Local energies for Rydberg atoms with blockade on a graph of six sites and ten bonds

The bonds ⟨ij⟩ are 1–2, 1–3, 2–3, 2–4, 3–4, 3–5, 3–6, 4–5, 4–6, 5–6. Each atom is 0 or 1 (excited, at energy δ), and bonded atoms are never both excited. Each allowed flip has amplitude −g. Enclose the lowest eigenvalue E₀ for
  (a) g = 3 on site 2 and 1 elsewhere; δ = −2 on site 3, −4 on sites 5, 6 and 2 elsewhere
  (b) g = 1 on site 2, 2 on sites 1, 4 and 3 elsewhere; δ = −4 on site 4, 1 on sites 5, 6 and 2 elsewhere
  (c) g = 1; δ = 0

Bounds are rounded outwards (lower ones down, upper ones up). Percentages come from the rounded numbers as printed.

(a) No off-diagonal element is positive, so by Perron–Frobenius some ground state is nonnegative and has every symmetry. Up to the site permutation (5 6), the amplitudes (with their weights) are ψ₁ on 000000 (1), ψ₂ on 100000 (1), ψ₃ on 010000 (1), ψ₄ on 001000 (1), ψ₅ on 000100 (1), ψ₆ on 000010 (2), ψ₇ on 100100 (1), ψ₈ on 100010 (2), ψ₉ on 010010 (2). The weight w counts the configurations that share an amplitude. H is symmetric for the squared norm Σ wψ², and ⟨H⟩ = Σ wψ(Hψ)/Σ wψ². On the amplitudes, H acts as
  (Hψ)₁ = −ψ₂ − 3ψ₃ − ψ₄ − ψ₅ − 2ψ₆
  (Hψ)₂ = −ψ₁ + 2ψ₂ − ψ₇ − 2ψ₈
  (Hψ)₃ = −3ψ₁ + 2ψ₃ − 2ψ₉
  (Hψ)₄ = −ψ₁ − 2ψ₄
  (Hψ)₅ = −ψ₁ + 2ψ₅ − ψ₇
  (Hψ)₆ = −ψ₁ − 4ψ₆ − ψ₈ − 3ψ₉
  (Hψ)₇ = −ψ₂ − ψ₅ + 4ψ₇
  (Hψ)₈ = −ψ₂ − ψ₆ − 2ψ₈
  (Hψ)₉ = −ψ₃ − 3ψ₆ − 2ψ₉
The row sums are −8, −2, −3, −3, 0, −9, 2, −4, −6, so E₀ ≥ −9 (Gershgorin).

For any positive ψ, the lowest level is a weighted average of the entry-by-entry ratios Hψ/ψ, as the overlap of ψ with that nonnegative ground state shows. So the least ratio is a lower bound (Barta), while ⟨H⟩ is an upper bound. ψ = (3, 1, 2, 1, 1, 6, 1, 2, 4) gives Hψ = (−21, −6, −13, −5, −2, −41, 2, −11, −28), with ratios of about −7, −6, −6.5, −5, −2, −6.83, 2, −5.5, −7. The least gives E₀ ≥ −7, and ⟨H⟩ = (−63 − 6 − 26 − 5 − 2 − 492 + 2 − 44 − 224)/(9 + 1 + 4 + 1 + 1 + 72 + 1 + 8 + 32) = −20/3 ≤ −6.6666.

ψ = (10, 3, 7, 3, 2, 20, 1, 5, 14) gives Hψ = (−69, −15, −44, −16, −7, −137, −1, −33, −95), with ratios of about −6.9, −5, −6.29, −5.33, −3.5, −6.85, −1, −6.6, −6.79. The least gives E₀ ≥ −69/10 = −6.9, and ⟨H⟩ = (−690 − 45 − 308 − 48 − 14 − 5480 − 1 − 330 − 2660)/(100 + 9 + 49 + 9 + 4 + 800 + 1 + 50 + 392) = −684/101 ≤ −6.7722.

Hence −6.9 ≤ E₀ ≤ −6.7722, a gap of 4.6% of the trial energy's depth below the best unsymmetrized configuration (at −4). Numerically (uncertified) E₀ ≈ −6.7871, so the lower bound has 88% of the slack.

(b) Now
  (Hψ)₁ = −2ψ₂ − ψ₃ − 3ψ₄ − 2ψ₅ − 6ψ₆
  (Hψ)₂ = −2ψ₁ + 2ψ₂ − 2ψ₇ − 6ψ₈
  (Hψ)₃ = −ψ₁ + 2ψ₃ − 6ψ₉
  (Hψ)₄ = −3ψ₁ + 2ψ₄
  (Hψ)₅ = −2ψ₁ − 4ψ₅ − 2ψ₇
  (Hψ)₆ = −3ψ₁ + ψ₆ − 2ψ₈ − ψ₉
  (Hψ)₇ = −2ψ₂ − 2ψ₅ − 2ψ₇
  (Hψ)₈ = −3ψ₂ − 2ψ₆ + 3ψ₈
  (Hψ)₉ = −3ψ₃ − ψ₆ + 3ψ₉
The row sums are −14, −8, −5, −1, −8, −5, −6, −2, −1, so E₀ ≥ −14.

ψ = (6, 4, 2, 2, 6, 3, 4, 2, 1) gives Hψ = (−46, −24, −8, −14, −44, −20, −28, −12, −6), with ratios of about −7.67, −6, −4, −7, −7.33, −6.67, −7, −6, −6. The least gives E₀ ≥ −23/3 ≥ −7.6667, and ⟨H⟩ = (−276 − 96 − 16 − 28 − 264 − 120 − 112 − 48 − 12)/(36 + 16 + 4 + 4 + 36 + 18 + 16 + 8 + 2) = −243/35 ≤ −6.9428.

ψ = (15, 8, 3, 5, 15, 7, 9, 4, 2) gives Hψ = (−106, −56, −21, −35, −108, −48, −64, −26, −10), with ratios of about −7.07, −7, −7, −7, −7.2, −6.86, −7.11, −6.5, −5. The least gives E₀ ≥ −36/5 = −7.2, and ⟨H⟩ = (−1590 − 448 − 63 − 175 − 1620 − 672 − 576 − 208 − 40)/(225 + 64 + 9 + 25 + 225 + 98 + 81 + 32 + 8) = −5392/767 ≤ −7.0299.

Hence −7.2 ≤ E₀ ≤ −7.0299, a gap of 5.6% of the trial energy's depth below the best unsymmetrized configuration (at −4). Numerically E₀ ≈ −7.0427, so the lower bound has 92% of the slack.

(c) Now
  (Hψ)₁ = −ψ₂ − ψ₃ − ψ₄ − ψ₅ − 2ψ₆
  (Hψ)₂ = −ψ₁ − ψ₇ − 2ψ₈
  (Hψ)₃ = −ψ₁ − 2ψ₉
  (Hψ)₄ = −ψ₁
  (Hψ)₅ = −ψ₁ − ψ₇
  (Hψ)₆ = −ψ₁ − ψ₈ − ψ₉
  (Hψ)₇ = −ψ₂ − ψ₅
  (Hψ)₈ = −ψ₂ − ψ₆
  (Hψ)₉ = −ψ₃ − ψ₆
The row sums are −6, −4, −3, −1, −2, −3, −2, −2, −2, so E₀ ≥ −6.

ψ = (5, 4, 3, 2, 2, 3, 2, 2, 2) gives Hψ = (−17, −11, −9, −5, −7, −9, −6, −7, −6), with ratios −3.4, −2.75, −3, −2.5, −3.5, −3, −3, −3.5, −3. The least gives E₀ ≥ −7/2 = −3.5, and ⟨H⟩ = (−85 − 44 − 27 − 10 − 14 − 54 − 12 − 28 − 24)/(25 + 16 + 9 + 4 + 4 + 18 + 4 + 8 + 8) = −149/48 ≤ −3.1041.

ψ = (20, 14, 11, 7, 9, 11, 8, 8, 7) gives Hψ = (−63, −44, −34, −20, −28, −35, −23, −25, −22), with ratios of about −3.15, −3.14, −3.09, −2.86, −3.11, −3.18, −2.875, −3.125, −3.14. The least gives E₀ ≥ −35/11 ≥ −3.1819, and ⟨H⟩ = (−1260 − 616 − 374 − 140 − 252 − 770 − 184 − 400 − 308)/(400 + 196 + 121 + 49 + 81 + 242 + 64 + 128 + 98) = −4304/1379 ≤ −3.1211.

Hence −3.1819 ≤ E₀ ≤ −3.1211, a gap of 1.9% of the trial energy's depth below the best unsymmetrized configuration (at 0). Numerically E₀ ≈ −3.1233, so the lower bound has 96% of the slack.